Ising model on the Lieb lattice, with J₁, J₂, W and h

The infinite Lieb lattice consists of the integer points (x, y) with no odd coordinate (type A) or one (type B), with metric R² = x² + y². Each site has a spin σ = ±1, and H = Σ J σᵢσⱼ + Σ W σᵢσⱼσₖ − Σ h σᵢ, counting each pair once, with couplings labelled by symmetry class. W acts on every image of the right triangle (0,0), (1,0), (0,1) (4/3 per site).

class | R² | example | pairs per site
1 | 1 | (0,0) to (1,0), A–B | 4/3
2 | 2 | (1,0) to (0,1), B–B | 4/3

Bound the ground-state energy per site, E₀, for (J₁, J₂, W, h) = (−6, 1, 2, 1), (3, 3, 2, 3) and (−3, 1, −1, 3).

With spatial averages M = ⟨σ⟩, C = ⟨σᵢσⱼ⟩ and T = ⟨σᵢσⱼσₖ⟩, the energy per site is E = (4/3)J₁C₁ + (4/3)J₂C₂ + (4/3)WT − (1/3)hM_A − (2/3)hM_B. An inequality that holds in every state of a small cluster can be averaged over all the cluster's symmetry images. That makes it a linear constraint on these moments in any configuration, periodic or not. Below, a, b, c, … are the values on a cluster's sites, in order, and brackets give the classes of their pairs. Each step adds a constraint that the last optimum violates, and minimizes E again. The steps were picked from a wider search, with the final certificate known.

For (−6, 1, 2, 1), E = −(1/3)M_A − (2/3)M_B − 8C₁ + (4/3)C₂ + (8/3)T. Term by term, E ≥ −13 at the moments (M_A, M_B, C₁, C₂, T) = (1, 1, 1, −1, −1).
On the pair a (1,0), b (0,1) [types BB; in class 2], L₁ = ⟨(1−a)(1−b)⟩ = 1 − 2M_B + C₂ ≥ 0. It was −2 at the last optimum; now linear programming gives E ≥ −37/3 at (1, 0, 1, −1, −1).
On (0,0), (1,0) [types AB; in class 1], L₂ = ⟨(1−a)(1+b)⟩ = 1 − M_A + M_B − C₁ ≥ 0. It was −1; now E ≥ −12 at (0, 0, 1, −1, −1).
On the right triangle a (0,0), b (1,0), c (0,1) [types ABB; ab, ac in class 1; bc in 2], ⟨(b+c−a)²⟩ = 3 − 4C₁ + 2C₂ ≥ 1, as the sum is odd, so L₃ = 1 − 2C₁ + C₂ ≥ 0. It was −2; now E ≥ −31/3 at (1, 1, 1, 1, −1).
On (0,0), (1,0), (0,1) [types ABB; ab, ac in 1; bc in 2; abc in T], L₄ = ⟨(1+a)(1−b)(1−c)⟩ = 1 + M_A − 2M_B − 2C₁ + C₂ + T ≥ 0. It was −2; now E ≥ −25/3 at (−1, −1, 1, 1, −1).
The certificate is E + 25/3 = (4/3)L₂ + (1/3)L₃ + L₄ + 4(1 − C₁) + (5/3)(1 + T), in which no term is negative. From above, a search of periodic cells suggests σ = −1 everywhere. Per cell 0 of 4 and 0 of 4 pairs are antiparallel, which matches the optimum, so E₀ = −25/3.
Relative to the ordering energy (a uniformly random configuration’s energy minus this one’s), 25/3, the gap went 56%, 48%, 44%, 24%, 0, and dropping one constraint reopens it to 16% (L₂) or 24% (L₄). Dropping just L₃ costs nothing. For general couplings the multipliers are 4h/3 on L₂, (4J₂ − 3h)/3 on L₃, h on L₄, (−4J₁ − 8J₂ − 4h)/3 on (1 − C₁) and (4W − 3h)/3 on (1 + T). Varying J₂ alone, the proof holds for 3/4 ≤ J₂ ≤ 5/2. Above 5/2 the structure is beaten by σ = −1 only where x ≡ 1 mod 2 (3-site cell), with moments (1, 0, 0, −1, −1).

For (3, 3, 2, 3), E = −M_A − 2M_B + 4C₁ + 4C₂ + (8/3)T. With L₁ to L₄, E ≥ −35/3 at (1, 0, −1, −1, −1).
On the sites of L₂, L₅ = ⟨(1−a)(1−b)⟩ = 1 − M_A − M_B + C₁ ≥ 0. It was −1; now E ≥ −32/3 at (0, 0, −1, −1, −1).
On the sites of L₃, (a+b+c)² ≥ 1 gives L₆ = 1 + 2C₁ + C₂ ≥ 0. It was −2; now E ≥ −23/3 at (1, 0, 0, −1, −1).
The certificate is E + 23/3 = L₁ + 2L₆ + (1 − M_A) + (1 + C₂) + (8/3)(1 + T). Take σ = −1 only where x ≡ 1 mod 2 (3-site cell). Per cell 2 of 4 and 4 of 4 pairs are antiparallel, which matches the optimum, so E₀ = −23/3.
Relative to the ordering energy, 23/3, the gap went 52%, 39%, 0, and dropping one constraint reopens it to 39% (L₆). Dropping just L₁ costs nothing. As C₁ = (1/2)L₆ − (1/2)(1 + C₂), any configuration within ε of E₀ has −(1/2)ε ≤ C₁ ≤ (1/4)ε.

For (−3, 1, −1, 3), E = −M_A − 2M_B − 4C₁ + (4/3)C₂ − (4/3)T. With L₁ to L₆, E ≥ −7 at (1, 1, 1, 1, 1).
The certificate is E + 7 = L₁ + (1/3)L₃ + (1 − M_A) + (10/3)(1 − C₁) + (4/3)(1 − T). Take σ = +1 everywhere. Per cell 0 of 4 and 0 of 4 pairs are antiparallel, which matches the optimum, so E₀ = −7.
As C₂ = 1 + L₃ − 2(1 − C₁), and C₂ ≤ 1 always, any configuration within ε of E₀ has 1 − (3/5)ε ≤ C₂ ≤ 1.

The searches whose results were kept took 0.3 s.